The order of the 1s 3ℓ levels of charges −1, −1, +5 with masses 1.5, 1, ∞

Particles 1, 2 and 3 have charges −1, −1, +5 and masses 1.5, 1, ∞, and move in continuous space. With ħ = 1,
H = p₁²/3 + p₂²/2 − 5/r₁ − 5/r₂ + 1/r₁₂,
where r₁ and r₂ are measured from particle 3.
Without the repulsion, the third S, the second P° and the lowest D levels coincide, in the shell 1s 3ℓ. The mark ° means odd parity. In all these sectors the continuum starts at E∞ = −18.75, the 1s energy of the pair (1, 3). Prove in which order the levels lie, by enclosing their binding energies B = E∞ − E.

Bounds and intervals are rounded outwards (lower ends down, upper ends up). So are the percentages, which come from the printed intervals.

First-order perturbation theory, which proves no order, starts from B = 1.389 and raises the energies by these amounts:
level | direct repulsion | B
S | 0.514 | 0.875
P° | 0.551 | 0.838
D | 0.555 | 0.834
It suggests the energy order S < P° < D.

A proof needs an upper bound on one level to fall below a lower bound on another. Bazley's projection replaces 1/r₁₂ by the inverse of the matrix of r₁₂ on j hydrogenic states, which by Cauchy–Schwarz lowers every level. It bounds B for each level and for the next one of its sector:
level | j | B ≤ | next level's B ≤ | exponents of r₁, r₂ in its trial function
S | 13 | 0.969 | 0.537 | (7.5, 1.7) (8.7, 8.7)
P° | 11 | 0.931 | 0.522 | (7.5, 1.7) (8.7, 8.7)
D | 9 | 0.901 | 0.509 | (7.5, 1.7) (5.8, 5.8)

With ρ the bound on the next level, Temple's inequality E ≥ ⟨H⟩ − σ²/(ρ − ⟨H⟩) turns a function of small variance σ² into a lower bound, and Lehmann's method picks the best one. Rayleigh–Ritz gives the upper bound. The functions are those exponentials times angular factors and polynomials of degree up to Ω in r₁, r₂, r₁₂. Some exponents were tuned beforehand with dozens of terms, which the times leave out. Brackets give the best interval for B so far, Bazley's bound included. A level is refined, up to Ω = 11 or 380 terms, only while its interval overlaps another's, and otherwise keeps its last one.
Ω = 2 (up to 16 terms, 0.09 s): S [0.844, 0.969], P° [0.884, 0.931], D [0.8888, 0.8901]. Nothing new is decided.
Ω = 3 (up to 38 terms, 0.2 s): S [0.915, 0.948], P° [0.8913, 0.9002], D [0.88903, 0.88915]. In energy, this puts S below P° and D; P° below D.

So the energies obey S < P° < D. Between neighbours whose order is proved, B falls by 1.6 to 6.0% from S to P° and 0.24 to 1.3% from P° to D. First order has every proved pair right. Upper bounds on the energies alone would have put, for example, D below P° at Ω = 2.